Freezing one spin at a time: a lower bound for a C₁₄H₁₂ dication with two hexagons in the Hubbard model

The neutral parent is C₁₄H₁₂, with the SMILES C=CC1=CC2=C(C=C1)C(=C)C=CC2=C. Its 14 carbons, numbered in that order, have one π orbital each, and the 15 bonds are 1–2–…–8, 9–10, 11–12–13–14, 3–8, 5–13, 6–9 and 9–11. The Hamiltonian is H = −t Σ hᵢⱼ + U Σ nᵢ↑nᵢ↓, where hᵢⱼ = Σσ (c†ᵢσ cⱼσ + h.c.) hops along a bond. Here t = 1 and U = 2, so energies are in units of t.

We bound E₀, the lowest energy of this finite lattice model with 12 π electrons, from below using only 14×14 matrices.

Bounds are rounded outwards (lower ones down, upper ones up), unless marked “about”. Gaps and percentages come from the printed numbers.

The Hückel levels are ±2.418, ±1.893, ±1.591, ±1.279, ±0.911, ±0.672 and ±0.351, so 12 free electrons close a shell below a gap of 0.321. Minimizing the one-body part and the interaction separately gives about −17.53. From above, the best determinant found, with Sᶻ = 1, gives −12.330 and a matrix-product state of bond dimension 200 gives E₀ ≤ −13.122, a correlation energy of 0.792.

Every multiplet has a state with six electrons of each spin. Write H = H↑ + H↓, where H↑ has the up spins' one-body terms and half of the interaction. The down electrons don't move in H↑ (a Falicov–Kimball model), so its minimum is found by freezing them on six atoms, raising those by 1, and filling the lowest six levels. H↓ has the same minimum. There are 3,003 patterns, and all were bounded in interval arithmetic in 0.3 s. These are the lowest eight and the highest two. A bond is cut if just one of its ends holds a frozen electron.

frozen on | equivalent patterns | bonds cut | moving electrons there | energy ≥
{1, 7, 10, 11, 12, 14} | 1 | 7 | 1.35 | −7.0162
{1, 3, 10, 11, 12, 14} | 1 | 8 | 1.36 | −7.0098
{1, 3, 7, 10, 12, 14} | 1 | 10 | 1.33 | −7.0071
{1, 5, 7, 10, 12, 14} | 1 | 10 | 1.33 | −7.0059
{1, 5, 10, 11, 12, 14} | 1 | 8 | 1.37 | −7.0052
{1, 7, 9, 10, 12, 14} | 1 | 8 | 1.33 | −7.0008
{1, 3, 5, 10, 12, 14} | 1 | 11 | 1.36 | −6.9984
{1, 8, 10, 11, 12, 14} | 1 | 7 | 1.38 | −6.9974
{3, 4, 5, 6, 9, 13} | 1 | 7 | 2.09 | −6.2819
{3, 4, 5, 6, 7, 8} | 1 | 3 | not unique | −6.2338

With {1, 7, 10, 11, 12, 14} frozen, the filled levels are −2.275, −1.731, −1.331, −0.803, −0.589 and −0.287, and the next is 0.488. Before rounding, the filled levels add up to the table's first energy, so E₀ ≥ 2×(−7.0162) = −14.0324. That closes 79% of the distance from −17.53 to the upper bound and leaves 115% of the correlation energy.

Nothing yet makes the frozen and the moving electrons share one density, as the two spins do at Sᶻ = 0 in any multiplet. Adding Σ wᵢ(nᵢ↑ − nᵢ↓) to H↑ and subtracting it from H↓ leaves H unchanged, and keeps the halves mirror images. A moving electron now pays wᵢ and a frozen one −wᵢ. The table gives densities per spin and atom for the pattern above, each rounded on its own, and tuned values of w, with w₁ = 0.

atom | frozen | moving | trial state | w
1 | 1 | 0.25 | 0.43 | 0
2 | 0 | 0.68 | 0.45 | 0.05
3 | 0 | 0.49 | 0.44 | 0.07
4 | 0 | 0.60 | 0.46 | 0.03
5 | 0 | 0.50 | 0.46 | 0.08
6 | 0 | 0.57 | 0.42 | 0.05
7 | 1 | 0.31 | 0.47 | 0.05
8 | 0 | 0.62 | 0.45 | 0.04
9 | 0 | 0.59 | 0.43 | 0.07
10 | 1 | 0.13 | 0.31 | −0.1
11 | 1 | 0.27 | 0.43 | 0.05
12 | 1 | 0.26 | 0.44 | 0.03
13 | 0 | 0.60 | 0.44 | 0.06
14 | 1 | 0.13 | 0.37 | −0.07

lowest patterns now | bonds cut | filled levels' sum ≥ | Σw over the pattern | energy ≥
{3, 5, 7, 11, 12, 14} | 11 | −6.5623 | 0.21 | −6.7723
{1, 3, 5, 6, 8, 11} | 10 | −6.4820 | 0.29 | −6.7720
{1, 2, 4, 6, 8, 11} | 10 | −6.5489 | 0.22 | −6.7689
{3, 5, 7, 9, 10, 12} | 12 | −6.5667 | 0.2 | −6.7667
{3, 5, 9, 11, 12, 14} | 10 | −6.5363 | 0.23 | −6.7663
{2, 5, 10, 11, 12, 14} | 9 | −6.7255 | 0.04 | −6.7655

So E₀ ≥ 2×(−6.7723) = −13.5446, and the gap shrinks by 54%, to 53% of the correlation energy. For other U and electron numbers N the same steps give:

U | N | a lowest pattern at w = 0 | bonds cut | E₀ ≥ | with tuned w | E₀ ≤ (determinant)
−4 | 12 | {2, 4, 6, 8, 11, 13} | 14 | −33.288 | −33.136 | −30.528
0.5 | 12 | {1, 6, 10, 11, 12, 14} | 8 | −16.495 | −16.277 | −16.185
4 | 12 | {1, 7, 9, 10, 12, 14} | 8 | −11.957 | −11.276 | −8.540
8 | 12 | {1, 7, 9, 10, 12, 14} | 8 | −9.947 | −9.153 | −5.753
16 | 12 | {1, 7, 10, 11, 12, 14} | 7 | −8.596 | −7.902 | −4.581
2 | 10 | {1, 2, 4, 10, 14} | 5 | −14.468 | −13.586 | −12.480
2 | 14 | {2, 4, 6, 8, 10, 11, 13} | 15 | −12.911 | −12.911 | −11.341